Bounds on the magnetization curve of the spin-1 Heisenberg antiferromagnet on the bilayer square lattice, J = (1, 1)

Spins 1 sit on the infinite bilayer square lattice. Its 2D cell has two sites (A1, A2), and A1(1,0) is A1 shifted by (1,0) cells. Each cell's five bonds form two symmetry classes:
class 1, J₁ = 1: A1–A1(1,0), A1–A1(0,1), A2–A2(1,0), A2–A2(0,1) (in a layer, making separate nets)
class 2, J₂ = 1: A1–A2 (rungs, making dimers)
H = Σ J Sᵢ·Sⱼ − h Σ Sᶻᵢ counts each bond once, with ħ = 1. Bound the ground-state energy per site e at every h ≥ 0, and the field h* at which all spins become polarized.

Decimal bounds and ranges are rounded outwards (lower ends down, upper ends up). Gaps come from the rounded bounds.

Let c₁, c₂ be the mean of ⟨S·S⟩ over each class, and m that of ⟨Sᶻ⟩. Then e = 2c₁ + (1/2)c₂ − hm. A piece with total spin T has Tᶻ ≤ T, so any rising line under its levels, plotted against T, is an operator inequality in Tᶻ. Averaged over the piece's symmetry copies, it holds for these means in any state. S₁, S₂, … are a piece's spins as listed, and a sum of spins shares its letter with its quantum number.

The bond A1–A1(1,0) has levels −2, −1, 1 at T = 0, 1, 2, so c₁ ≥ max[−2, 2m − 2, 4m − 3].
The bond A1–A2 likewise gives c₂ ≥ max[−2, 2m − 2, 4m − 3].
(a) On the square {A1, A1(1,1), A1(1,0), A1(0,1)} (opposite corners first), K = S₁+S₂, L = S₃+S₄ and T = K+L give K·L = (1/2)T(T+1) − (1/2)L(L+1) − (1/2)K(K+1). Its lowest level for each T is −6, −5, −3, 0, 4 at T = 0, 1, 2, 3, 4, and Tᶻ averages to 4m. So
  4c₁ ≥ max[−6, 4m − 6, 8m − 7, 12m − 9, 16m − 12].
(b) On the five-arm star {A1, A2, A1(1,0), A1(−1,0), A1(0,1), A1(0,−1)}, K = S₂+…+S₆ and T = S₁+K give S₁·K = (1/2)T(T+1) − (1/2)K(K+1) − 1. Its lowest level for each T is −2, −3, −4, −5, −6, −1, 5 at T = 0, 1, 2, 3, 4, 5, 6, and Tᶻ averages to 6m. So
  4c₁ + c₂ ≥ max[−6, 30m − 26, 36m − 31].
(c) The square {A1, A2(1,0), A2, A1(1,0)} (opposite corners first) has the levels of (a), and Tᶻ averages to 4m. So
  2c₁ + 2c₂ ≥ max[−6, 4m − 6, 8m − 7, 12m − 9, 16m − 12].

Minimizing e under these, with c₁ ≤ 1, c₂ ≤ 1 and |m| ≤ 1, gives a broken line:
h | optimal c₁, c₂ | optimal m | e ≥
0 to 5 | −6/5, −6/5 | 11/40 | −3 − (11/40)h
5 to 15/2 | −3/4, −3/4 | 1/2 | −15/8 − (1/2)h
15/2 to 10 | 0, 0 | 3/4 | −(3/4)h
above 10 | 1, 1 | 1 | 5/2 − h
As e is concave in h, and its slope is at least −1, only the corners need proof, each by a positive combination of the inequalities:
  h = 0: e = (1/2)(4c₁ + c₂) ≥ −3
  h = 5: e = (3/2)(c₁ − 2m) + (1/2)(c₁ + c₂ − 4m) ≥ −21/8 − 7/4 = −35/8
  h = 15/2: e = (3/2)(c₁ − 3m) + (1/2)(c₁ + c₂ − 6m) ≥ −27/8 − 9/4 = −45/8
  h = 10: e = 2(c₁ − 4m) + (1/2)(c₂ − 4m) ≥ −6 − 3/2 = −15/2

Trial states give upper bounds. In the cone state the spins have azimuth 0° at A1, 180° at A2, advancing by 180° and 180° per cell along the axes, and one polar angle θ. So e ≤ −(5/2) sin²θ + (5/2) cos²θ − h cos θ, which is least at cos θ = (1/10)h, up to 1.
State 1 has all spins up: c₁ = 1, c₂ = 1 and m = 1, so e ≤ 5/2 − h.

The pieces are added one at a time below. Gaps are relative to 2.500, the size of the trial energy at h = 0. The last column is what the inequalities allow once e is at most the trial energy, before that is rounded.
h | e ≥ from bonds | with (a) | with (b) | with (c) | e ≤ | gap | m over its saturated value
0 | −5.000 | −4.000 | −3.000 | −3.000 | −2.500 (cone) | 20% | ≤ 0.38
2 | −5.000 | −4.000 | −3.600 | −3.550 | −2.700 (cone) | 34% | ≤ 0.54
4 | −5.000 | −4.250 | −4.200 | −4.100 | −3.300 (cone) | 32% | 0.07 to 0.67
6 | −5.500 | −5.000 | −5.000 | −4.875 | −4.300 (cone) | 23% | 0.21 to 0.80
8 | −6.500 | −6.000 | −6.000 | −6.000 | −5.700 (cone) | 12% | 0.44 to 0.90

Above h = 10 the lower bound equals the polarized state's energy, so h* ≤ 10. The cone is lower than that state up to h = 10. So h* = 10 exactly.